The transverse-field Ising model on a polyhedron of 14 quadrilaterals, at Γ = 1

With Pauli matrices on 16 sites, H = C − Γ Σ Xᵢ and C = Σ J ZᵢZⱼ over 28 bonds:
J = 2 on 1–4, 5–12, 6–13, 7–14, 10–11, 15–16
J = 1 on 3–4, 4–5, 5–6, 9–14, 10–15, 11–12, 13–16, 14–15
J = −1 on 1–2, 1–10, 2–3, 2–9, 3–6, 3–8, 4–11, 6–7, 7–8, 8–9, 9–10, 11–16, 12–13, 13–14
Bound the lowest energy E₀.

Bounds are rounded outwards (lower ones down, upper ones up), and the values g(b) are rounded down before they are summed. Errors come from the printed bounds.

C is least, −26, in 8 configurations, such as {1,2,3,6…10,12,15} down, which frustrates 4–5, 10–15, 12–13, 13–16. So −26 − 16×1 = −42 ≤ E₀ ≤ −26. Give each site half of its bonds' energy, of size at most ½Σ|J|. Xᵢ anticommutes with that, so E₀ ≥ −2×√(1² + 1.5²) − 8×√(1² + 2²) − 6×√(1² + 2.5²) ≥ −37.650. That ignores frustration. Sharing out only 0.55C, and bounding the rest by C's minimum, E₀ ≥ −0.45×26 − 2×√(1² + 0.825²) − 8×√(1² + 1.1²) − 6×√(1² + 1.375²) ≥ −36.387.

No off-diagonal element is positive, so E₀ ≥ min Hψ/ψ over configurations, for any ψ > 0 (Barta). Take ψ = r^(C/2) with r = 0.701. If flipping site i raises C by 2bᵢ, then Hψ/ψ = Σ g(bᵢ) with g(b) = −b/2 − 0.701ᵇ, which is at least −2.67 at b = 5, −2.242 at 4, −1.845 at 3, −1.492 at 2, −1.201 at 1, −1 at 0, −0.927 at −1, −1.035 at −2, −1.403 at −3, −2.142 at −4, −3.408 at −5. The worst configuration at 9 of the 27 values of C:
C | configurations | down spins of the worst | Hψ/ψ
−26 | 8 | {1,2,3,6…10,12,15} | 3g(5) + 4g(4) + 4g(3) + 4g(2) + g(1) ≥ −31.527
−24 | 4 | {1,2,3,6…10,12,13,15} | g(5) + 6g(4) + 5g(3) + 2g(2) + g(1) + g(−1) ≥ −30.459
−22 | 28 | {1,2,3,6…10,12} | 3g(5) + 4g(4) + 4g(3) + 2g(2) + g(1) + 2g(−2) ≥ −30.613
−8 | 3788 | {1,2,3,5…12} | 4g(4) + 5g(3) + 2g(1) + 2g(−2) + 2g(−4) + g(−5) ≥ −30.357
−6 | 5144 | {1,2,3,7,8,9,10,12,14,15} | g(5) + g(4) + 4g(3) + 4g(2) + 2g(0) + g(−2) + 3g(−5) ≥ −31.519
0 | 7784 | {1,2,3,7,9,10,12,14,15} | g(5) + g(4) + 3g(3) + 2g(2) + 4g(0) + g(−3) + g(−4) + 3g(−5) ≥ −31.2
10 | 2884 | {2,6,7,8,10,11,12,13,15} | g(4) + 4g(2) + g(1) + 3g(−1) + g(−3) + 3g(−4) + 3g(−5) ≥ −30.245
18 | 232 | {2,6,8,10,11,12,13,15} | 4g(2) + g(−1) + 4g(−3) + 4g(−4) + 3g(−5) ≥ −31.299
26 | 8 | {2,5,6,8,10,11,12,13} | g(−1) + 4g(−2) + 4g(−3) + 4g(−4) + 3g(−5) ≥ −29.471
The other 18 values of C give at least −31.097, so Barta's bound is E₀ ≥ −31.527.

The eigenvector certifies −29.46396 ≤ E₀ ≤ −29.46395. It has mean X ≈ 0.40, and weight ≈ 0.53 on the 8 minima of C. Optimized Barta and Rayleigh bounds, with sizes counted after symmetry, and errors from that upper end relative to the 3.46395 that it gains below −26:
  log ψ ∝ C (1 parameter, 0.1 s): −31.518 (59%) and −28.381 (31%)
  a weight per bond (14 parameters, 0.2 s): −30.885 (41%) and −29.021 (13%)
  + ZᵢZⱼ at distance 2 (38 parameters, 2 s): −29.792 (9.5%) and −29.350 (3.3%)
  + all ZᵢZⱼ (64 parameters, 1 s): −29.724 (7.5%) and −29.401 (1.8%)
  + any function of each bᵢ (79 parameters, 8 s): −29.559 (2.7%) and −29.437 (0.78%)
Minimizing ⟨H⟩ subject only to ⟨O†O⟩ ≥ 0 needs no enumeration. It gives −30.495 (30%; 200 moments) with O spanned by 1 and single Paulis and −30.437 (28%; 548 moments) with bond ZZ too.

The two simple lower bounds at other fields, each retuned, with wC shared out among the sites and the rest bounded by C's minimum:
Γ | w | anticommutation ≥ | r | Barta ≥ | E₀ ≤
0.25 | 0.15 | −28.61 | 0.526 | −26.67 | −26.23
3 | 1 | −58.99 | 0.8557 | −55.45 | −52.00
10 | 1 | −163.66 | 0.9516 | −162.42 | −161.15